A massless particle in a Gaussian shell: local-energy bounds for a nonlocal operator

In the continuum in three dimensions (ħ = c = 1), H = |p| + V(r), where |p| = √(−∇²) and V = −10e^(−(r − 1)²). Bound the lowest level E for ℓ = 0, ℓ = 1 and ℓ = 3. Gaps are relative to the binding energy.

Bounds are rounded outwards (lower ones down, upper ones up). Gaps come from the printed numbers.

Dividing out r^ℓ turns each sector into the radial problem in D = 3 + 2ℓ dimensions. The kernel of |p| is negative off the diagonal, so Barta's inequality survives: E ≥ inf L, with L = V + (|p|ψ)/ψ, for any positive ψ. Take ψ = z^h Q(z), with z = a²/(a² + r²), h = (D + 1)/2 and a polynomial Q. Since z^h is the Poisson kernel, |p| acts on it by a derivative in a, and further derivatives give |p|z^(h+j) = z^h Tⱼ(z)/a, with T₀ = 2hz − 1 and Tⱼ₊₁ = Tⱼ + [Tⱼ/2 − (1 − z)(hTⱼ + zTⱼ′)]/(h + j). For each number of terms, a is chosen anew and linear programs choose Q, which is rounded to integers, and interval arithmetic proves each infimum. The tables show L at a few radii, the Ritz upper bound from the same functions, and the gap between the two bounds.

For ℓ = 0, D = 3, and the recursion starts with T₀ = −1 + 4z, T₁ = −1/4 − 2z + 6z², T₂ = −1/8 − z/2 − 3z² + 8z³ and T₃ = −5/64 − z/4 − 3z²/4 − 4z³ + 10z⁴.
- a = 1.5 and Q = 1 give L = V + (−2 + 8z)/3 ≥ −8.9, tightest at r ≈ 1.1. This ψ has ⟨|p|⟩ = 1 and ⟨V⟩ ≈ −7.4563.
- a = 1 and Q = 7 − 6z give L = V + (−11 + 80z − 72z²)/(2Q) ≥ −8.69, tightest at r ≈ 1.1.
- a = 0.8 and Q = 9 − 20z + 12z² give L = V + (−55 + 700z − 1560z² + 960z³)/(8Q) ≥ −8.48, tightest at r ≈ 1.1.
- a = 2 and Q = 15 − 81z + 141z² − 74z³ give L = V + (−211 + 5440z − 27312z² + 45568z³ − 23680z⁴)/(64Q) ≥ −8.24, tightest at r ≈ 1.1.
- a = 1.2 and Q = 104 − 1136z + 4609z² − 8153z³ + 6558z⁴ − 1979z⁵ give L ≥ −7.89, tightest at r ≈ 1.1.
terms | L(0.2) | L(0.6) | L(1.2) | L(2.5) | L(6) | lower | upper | gap | lower bound's time
1 | −3.32 | −6.89 | −8.65 | −1.01 | −0.51 | −8.9 | −6.456 | 32% | 5 ms
2 | −5.53 | −6.80 | −8.54 | −1.16 | −0.65 | −8.69 | −6.880 | 23% | 0.2 s
3 | −1.81 | −7.88 | −8.33 | −1.10 | −0.62 | −8.48 | −7.188 | 17% | 0.2 s
4 | −6.92 | −7.09 | −8.11 | −4.03 | 0.20 | −8.24 | −7.497 | 9.6% | 0.3 s
6 | −6.29 | −7.86 | −7.88 | −2.50 | 0.05 | −7.89 | −7.714 | 2.3% | 1.3 s
With up to eight terms Ritz reaches −7.735, which leaves a gap of 2.0% of the binding energy, itself about 7.74.

For ℓ = 1, D = 5, and the recursion starts with T₀ = −1 + 6z, T₁ = −1/6 − 2z + 8z², T₂ = −1/16 − 3z/8 − 3z² + 10z³ and T₃ = −1/32 − 3z/20 − 3z²/5 − 4z³ + 12z⁴.
- a = 1.5 and Q = 1 give L = V + (−2 + 12z)/3 ≥ −7.97, tightest at r ≈ 1.1. This ψ has ⟨|p|⟩ = 5/3 and ⟨V⟩ ≈ −7.5908.
- a = 0.8 and Q = 6 − 15z + 10z² give L = V + (−165 + 2490z − 6000z² + 4000z³)/(32Q) ≥ −7.67, tightest at r ≈ 1.1.
- a = 2 and Q = 20 − 100z + 162z² − 81z³ give L = V + (−5245 + 130272z − 593952z² + 933120z³ − 466560z⁴)/(960Q) ≥ −7.45, tightest at r ≈ 1.1.
- a = 1.2 and Q = 139 − 1549z + 6397z² − 11578z³ + 9551z⁴ − 2956z⁵ give L ≥ −7.18, tightest at r ≈ 0.68 and 1.2.
- With two terms the search removed under 15% of the error, so no bound is listed.
terms | L(0.2) | L(0.6) | L(1.2) | L(2.5) | L(6) | lower | upper | gap | lower bound's time
1 | −2.01 | −5.74 | −7.84 | −0.66 | −0.43 | −7.97 | −5.924 | 29% | 10 ms
3 | 3.10 | −7.29 | −7.60 | −0.94 | −0.67 | −7.67 | −6.650 | 14% | 0.2 s
4 | −6.32 | −6.31 | −7.37 | −1.34 | 0.25 | −7.45 | −6.842 | 8.6% | 0.3 s
6 | −4.39 | −7.04 | −7.17 | −1.81 | 0.10 | −7.18 | −7.043 | 1.9% | 2.1 s
With up to eight terms Ritz reaches −7.057, which leaves a gap of 1.7% of the binding energy, itself about 7.06.

For ℓ = 3, D = 9, and the recursion starts with T₀ = −1 + 10z, T₁ = −1/10 − 2z + 12z², T₂ = −1/40 − z/4 − 3z² + 14z³ and T₃ = −1/112 − z/14 − 3z²/7 − 4z³ + 16z⁴.
- a = 1.5 and Q = 1 give L = V + (−2 + 20z)/3 ≥ −6.25, tightest at r ≈ 1.1. This ψ has ⟨|p|⟩ = 3 and ⟨V⟩ ≈ −7.6586.
- a = 2.5 and Q = 5 − 16z + 13z² give L = V + (−149 + 3150z − 9240z² + 7280z³)/(100Q) ≥ −5.95, tightest at r ≈ 1.1.
- a = 2 and Q = 23 − 107z + 162z² − 77z³ give L = V + (−1253 + 32720z − 138960z² + 206080z³ − 98560z⁴)/(160Q) ≥ −5.83, tightest at r ≈ 1.1.
- a = 1.5 and Q = 1 + 283z − 2234z² + 6289z³ − 7288z⁴ + 2984z⁵ give L ≥ −5.614, tightest at r ≈ 0.77 and 1.2.
- With two terms the search removed under 15% of the error, so no bound is listed.
terms | L(0.25) | L(0.8) | L(1.5) | L(3) | L(8) | lower | upper | gap | lower bound's time
1 | 0.12 | −5.08 | −5.12 | 0.48 | −0.44 | −6.25 | −4.658 | 29% | 6 ms
3 | −0.56 | −5.05 | −5.30 | 1.27 | 0.17 | −5.95 | −5.038 | 16% | 0.2 s
4 | −3.99 | −5.22 | −5.46 | 1.35 | 0.08 | −5.83 | −5.390 | 8.0% | 0.5 s
6 | 4.460 | −5.597 | −5.481 | 1.221 | −0.722 | −5.614 | −5.5271 | 1.6% | 1.4 s
With up to eight terms Ritz reaches −5.5302, which leaves a gap of 1.5% of the binding energy, itself about 5.53.

The step from ℓ = 0 to ℓ = 1 is between 0.55 and 0.84.